Weighted cluster bounds for the extended Hubbard model of poly(m-phenylene ethynylene)

An infinite chain of C8H4 units is modelled by one π orbital on each of the sites A, B, C, D, E, F, G, L (carbon). Each cell's bonds, with the far end's cell offset in brackets, are of five types:
  α: G–L, with t = 3
  β: A–B, B–C, with t = 2.4
  γ: A–F, C–D, with t = 2.4
  δ: D–E, E–F, with t = 2.4
  ζ: C–G, L–A(1), with t = 2.2
Coordination numbers are 3 for A and C, and 2 for B, D, E, F, G and L.

  H = Σ_bonds [−t T_ij + V q_i q_j] + Σ_sites (U/2) q_i²,

with T_ij = Σ_σ (c†_iσ c_jσ + h.c.) and q_i = n_i − 1. Here V = 1.5 and U = 6. Energies are in eV. There is n = 1 electron per site, and e is the ground-state energy per site. How well do clusters of 2 to 7 sites bound e from below?

Bounds are rounded outwards (lower ones down, upper ones up), and levels are rounded down unless marked “about”. Unless stated otherwise, gaps and percentages come from the printed numbers.

Single bonds. Sharing each site's terms equally among its bonds writes H as a sum of two-site operators h.
  α, 1 per cell (1 = G, 2 = L): h = −3 T_12 + 1.5 q_1 q_2 + 1.5(q_1² + q_2²). With N = 0 to 4 electrons the lowest levels are 4.5, −1.5, 0.75 − 0.75√65 ≥ −5.2967, −1.5 and 4.5.
  β, 2 per cell (1 = A, 2 = B): h = −2.4 T_12 + 1.5 q_1 q_2 + q_1² + 1.5 q_2². The levels are 4, 1.25 − 0.05√2329 ≥ −1.1630, 0.5 − 0.1√2329 ≥ −4.3260, 1.25 − 0.05√2329 ≥ −1.1630 and 4.
  γ, 2 per cell (1 = A, 2 = F): the same h as β.
  δ, 2 per cell (1 = D, 2 = E): h = −2.4 T_12 + 1.5 q_1 q_2 + 1.5(q_1² + q_2²). The levels are 4.5, −0.9, 0.75 − 0.15√1049 ≥ −4.1083, −0.9 and 4.5.
  ζ, 2 per cell (1 = C, 2 = G): h = −2.2 T_12 + 1.5 q_1 q_2 + q_1² + 1.5 q_2². The levels are 4, 1.25 − 0.05√1961 ≥ −0.9642, 0.5 − 0.1√1961 ≥ −3.9284, 1.25 − 0.05√1961 ≥ −0.9642 and 4.
The minima add, so e ≥ [−5.2967 + 2 × (−4.326) + 2 × (−4.326) + 2 × (−4.1083) + 2 × (−3.9284)]/8 ≥ −4.8343.

Upper bounds come from trial states. Uncorrelated sites, filled at random so as to minimize just the on-site terms, have energy 0. A Hartree–Fock state with no appreciable local spins and about equal densities on equivalent sites gives e ≤ −2.1772. Matrix-product states of bond dimension 16, 40 and 100 give e ≤ −2.2960, −2.3312 and −2.3335. A gap is the distance from a lower bound to −2.3335, relative to the energy 2.3335 gained over the uncorrelated sites.

Anderson's clusters. Averaging a ground state over the lattice's symmetries keeps its energy and gives equivalent terms equal means. The equivalent sites are A ~ C, D ~ F and G ~ L. So if a cluster operator h has the same total coefficient, for each type of term, as one cell of H, then 8e = ⟨h⟩, which is at least the lowest level λ of h over all sectors of particle number and Sᶻ. Particle–hole symmetry makes a chemical potential unnecessary. A cluster's means refer to the lowest state of h, or to a mixture if there are several. Several clusters (I, II, …) may share h, and then their λ add. In equal sharing, each of them counts once for every symmetric copy that it has per cell. The table gives the lower bound on e when each total is shared equally, and when the shares are optimized. Sites are named by position, so B1 is site B of cell 1.
row | sites | shape | bonds | largest sector | equal weights | optimized | gap | seconds
(a) | C0 G0 L0; A0 B0 F0; D0 E0 F0 | path; path; path | 1α 1ζ; 1β 1γ; 2δ | 9 | −3.1681 | −3.0618 | 31% | 0.1
(b) | C0 G0 L0; A0 E0 F0; A0 B0 C0 | path; path; path | 1α 1ζ; 1γ 1δ; 2β | 9 | −3.1282 | −3.0220 | 30% | <0.1
(c) | B0 C0 D0 G0; A0 D0 E0 F0; C0 D0 G0 L0 | star; path; path | 1β 1γ 1ζ; 1γ 2δ; 1α 1γ 1ζ | 36 | −3.0654 | −2.6198 | 12% | 0.3
(d) | B0 C0 D0 G0; A0 D0 E0 F0; C0 G0 L0 A1 | star; path; path | 1β 1γ 1ζ; 1γ 2δ; 1α 2ζ | 36 | −3.0230 | −2.6174 | 12% | 0.3
(e) | B0 C0 D0 G0 L0; A0 B0 D0 E0 F0; A0 B0 C0 G0 L0 | tree; path; path | 1α 1β 1γ 1ζ; 1β 1γ 2δ; 1α 2β 1ζ | 100 | −2.8192 | −2.5663 | 10% | 0.8
(f) | B0 C0 D0 G0 L0; A0 C0 D0 E0 F0; A0 B0 C0 D0 G0 | tree; path; tree | 1α 1β 1γ 1ζ; 2γ 2δ; 2β 1γ 1ζ | 100 | −2.8359 | −2.5410 | 8.9% | 0.6
(g) | B0 C0 D0 E0 G0 L0; A0 B0 C0 D0 E0 F0 | tree; 6-ring | 1α 1β 1γ 1δ 1ζ; 2β 2γ 2δ | 400 | −2.7098 | −2.5327 | 8.5% | 0.7
(h) | B0 C0 D0 E0 F0 G0 L0; A0 B0 C0 D0 E0 F0 G0 | tree; 6-ring, one dangling site | 1α 1β 1γ 2δ 1ζ; 2β 2γ 2δ 1ζ | 1225 | −2.6166 | −2.4471 | 4.9% | 4
Optimized, (e) with 5 sites beats every equal-weight row.

Number the sites as listed, from 1. Row (a) has bonds α 23, ζ 12 in I, β 12, γ 13 in II and δ 12 23 in III. Its optimized weights round to
  h on I = −3 T_23 − 4.4 T_12 + 1.19 q_1² + 6.01 q_2² − 0.01 q_3² + 1.5 q_2 q_3 + 3 q_1 q_2.
  h on II = −4.8 T_12 − 4.8 T_13 + 4.81 q_1² + 3 q_2² + 3.19 q_3² + 3 q_1 q_2 + 3 q_1 q_3.
  h on III = −4.8(T_12 + T_23)/2 + 2.81(q_1² + q_3²)/2 + 3 q_2² + 3(q_1 q_2 + q_2 q_3)/2.
With 0, 1, 2, … electrons the lowest levels are about 11.69, −1.69, −8.586, −8.583, −8.586, −1.69, 11.69 on I; 17.00, 1.36, −9.07, −10.718, −9.07, 1.36, 17.00 on II; 8.81, 0.63, −4.44, −5.192, −4.44, 0.63, 8.81 on III. The proved minima give e ≥ [−8.5858 − 10.7185 − 5.1917]/8 = −3.0620. A separate certificate, not shown, has less rounded coefficients, and its own minima over all particle numbers give −3.0618.

Row (b) has bonds α 23, ζ 12 in I, γ 13, δ 23 in II and β 12 23 in III. Its optimized weights round to
  h on I = −3 T_23 − 4.4 T_12 + 3.6 q_1² + 6.37 q_2² − 0.37 q_3² + 1.5 q_2 q_3 + 3 q_1 q_2.
  h on II = −4.8 T_13 − 4.8 T_23 + 1.31 q_1² + 6 q_3² + 3 q_2² + 3 q_1 q_3 + 3 q_2 q_3.
  h on III = −4.8(T_12 + T_23)/2 + 1.09(q_1² + q_3²)/2 + 3 q_2² + 3(q_1 q_2 + q_2 q_3)/2.
The levels are about 14.10, −0.03, −7.687, −7.688, −7.687, −0.03, 14.10 on I; 16.31, 0.11, −9.72, −10.782, −9.72, 0.11, 16.31 on II; 7.09, −0.86, −5.50, −5.706, −5.50, −0.86, 7.09 on III. The proved minima give e ≥ [−7.6880 − 10.7816 − 5.7064]/8 = −3.0220.

Row (d) has bonds β 12, γ 23, ζ 24 in I, γ 14, δ 23 34 in II and α 23, ζ 12 34 in III. Its optimized weights round to
  h on I = −4.8 T_12 − 4.16 T_23 − 2.78 T_24 + 6.24 q_2² + 3 q_1² + 0.23 q_3² + 0.06 q_4² + 3 q_1 q_2 + 1.56 q_2 q_3 + 1.85 q_2 q_4.
  h on II = −0.64 T_14 − 2.13 T_23 − 2.67 T_34 − 0.43 q_1² + 1.49 q_2² + 4.28 q_4² + 3 q_3² + 1.44 q_1 q_4 + 0.63 q_2 q_3 + 2.37 q_3 q_4.
  h on III = −3 T_23 − 1.62(T_12 + T_34)/2 + 0.19(q_1² + q_4²)/2 + 5.94(q_2² + q_3²)/2 + 1.5 q_2 q_3 + 1.15(q_1 q_2 + q_3 q_4)/2.
The levels are about 15.94, −0.60, −10.41, −11.020, −11.022, −11.020, −10.41, −0.60, 15.94 on I; 12.78, 2.65, −3.51, −5.115, −5.116, −5.115, −3.51, 2.65, 12.78 on II; 8.78, 0.65, −4.28, −4.59, −4.802, −4.59, −4.28, 0.65, 8.78 on III. The proved minima give e ≥ [−11.0218 − 5.1159 − 4.8023]/8 = −2.6175. A separate certificate with less rounded coefficients gives −2.6174.

Row (g) has bonds α 56, β 12, γ 23, δ 34, ζ 25 in I and β 12 23, γ 16 34, δ 45 56 in II. In its certificate, h is the sum over rows of the coefficient times the average of the operators.
operators | equal share | mean at equal shares (uncertified) | optimized coefficient, rounded
T_ij on β bonds, total −4.8:
  I: T_12 | 1/2 | 1.33 | −3.7
  II: T_12, T_23 | 1/2 | 1.29 | −1.1
T_ij on γ bonds, total −4.8:
  I: T_23 | 1/2 | 0.60 | −3.54
  II: T_16, T_34 | 1/2 | 1.27 | −1.26
T_ij on δ bonds, total −4.8:
  I: T_34 | 1/2 | 1.79 | −0.24
  II: T_45, T_56 | 1/2 | 1.29 | −4.56
q_i² on A and C, total 6:
  I: q_2² | 1/2 | 0.43 | 5.64
  II: q_1², q_3² | 1/2 | 0.39 | 0.36
q_i² on B, total 3:
  I: q_1² | 2/3 | 0.29 | 1.73
  II: q_2² | 1/3 | 0.41 | 1.27
q_i² on D and F, total 6:
  I: q_3² | 1/2 | 0.36 | 2.01
  II: q_4², q_6² | 1/2 | 0.39 | 3.99
q_i² on E, total 3:
  I: q_4² | 2/3 | 0.34 | −0.18
  II: q_5² | 1/3 | 0.41 | 3.18
q_i² on G and L, total 6:
  I: q_5² | 1/2 | 0.42 | 5.24
  I: q_6² | 1/2 | 0.29 | 0.76
q_i q_j on β bonds, total 3:
  I: q_1 q_2 | 1/2 | −0.19 | 2.12
  II: q_1 q_2, q_2 q_3 | 1/2 | −0.20 | 0.88
q_i q_j on γ bonds, total 3:
  I: q_2 q_3 | 1/2 | −0.06 | 1.69
  II: q_1 q_6, q_3 q_4 | 1/2 | −0.18 | 1.31
q_i q_j on δ bonds, total 3:
  I: q_3 q_4 | 1/2 | −0.31 | 0.89
  II: q_4 q_5, q_5 q_6 | 1/2 | −0.20 | 2.11
The terms that leave no choice add −3 T_56 − 4.4 T_25 + 1.5 q_5 q_6 + 3 q_2 q_5 on I.
The levels are about 24.40, 7.14, −4.80, −9.36, −12.44, −13.847, −13.847, −13.847, −12.44, −9.36, −4.80, 7.14, 24.40 on I; 13.10, 5.26, −0.16, −2.67, −4.70, −5.73, −6.415, −5.73, −4.70, −2.67, −0.16, 5.26, 13.10 on II. The proved minima give e ≥ [−13.8473 − 6.4146]/8 ≥ −2.5328. A separate certificate with less rounded coefficients gives −2.5327. Equal weights let ⟨T_16⟩ in II exceed ⟨T_23⟩ in I by 0.67, and the optimum brings both to about 1.09.

Reweighting (g) gains 0.1771, or 47% of its gap at equal weights. By the unrounded bounds of separate runs, reweighting only T_ij gives 52% of that gain, only q_i q_j gives 18% and only q_i² gives 18%. Reweighting all but T_ij gives 66%, all but q_i q_j gives 99% and all but q_i² gives 62%.

The gap 0.1992 of (g) splits among the terms of H by the difference of their uncertified means:
term | coefficient per site | mean in the bound | in the best trial state | part of the gap
T_ij on β bonds | −0.6 | 1.330 | 1.216 | 0.068
T_ij on γ bonds | −0.6 | 1.093 | 1.194 | −0.061
T_ij on δ bonds | −0.6 | 1.323 | 1.272 | 0.031
T_ij on ζ bonds | −0.55 | 0.891 | 0.630 | 0.144
q_i² on A and C | 0.75 | 0.413 | 0.395 | −0.014
q_i² on B | 0.375 | 0.362 | 0.372 | 0.004
q_i² on D and F | 0.75 | 0.357 | 0.372 | 0.011
q_i² on G and L | 0.75 | 0.380 | 0.362 | −0.014
q_i q_j on β bonds | 0.375 | −0.198 | −0.165 | 0.012
q_i q_j on γ bonds | 0.375 | −0.144 | −0.161 | −0.006
q_i q_j on ζ bonds | 0.375 | −0.113 | −0.067 | 0.017
Four smaller terms, not listed, make up 0.007.

Result: −2.4471 ≤ e ≤ −2.3335 eV, a gap of 4.9%. The lower bound comes from row (h), by a separate certificate that is not shown. The best mean-field energy found, −2.1772, is too high by 0.1563 to 0.2699.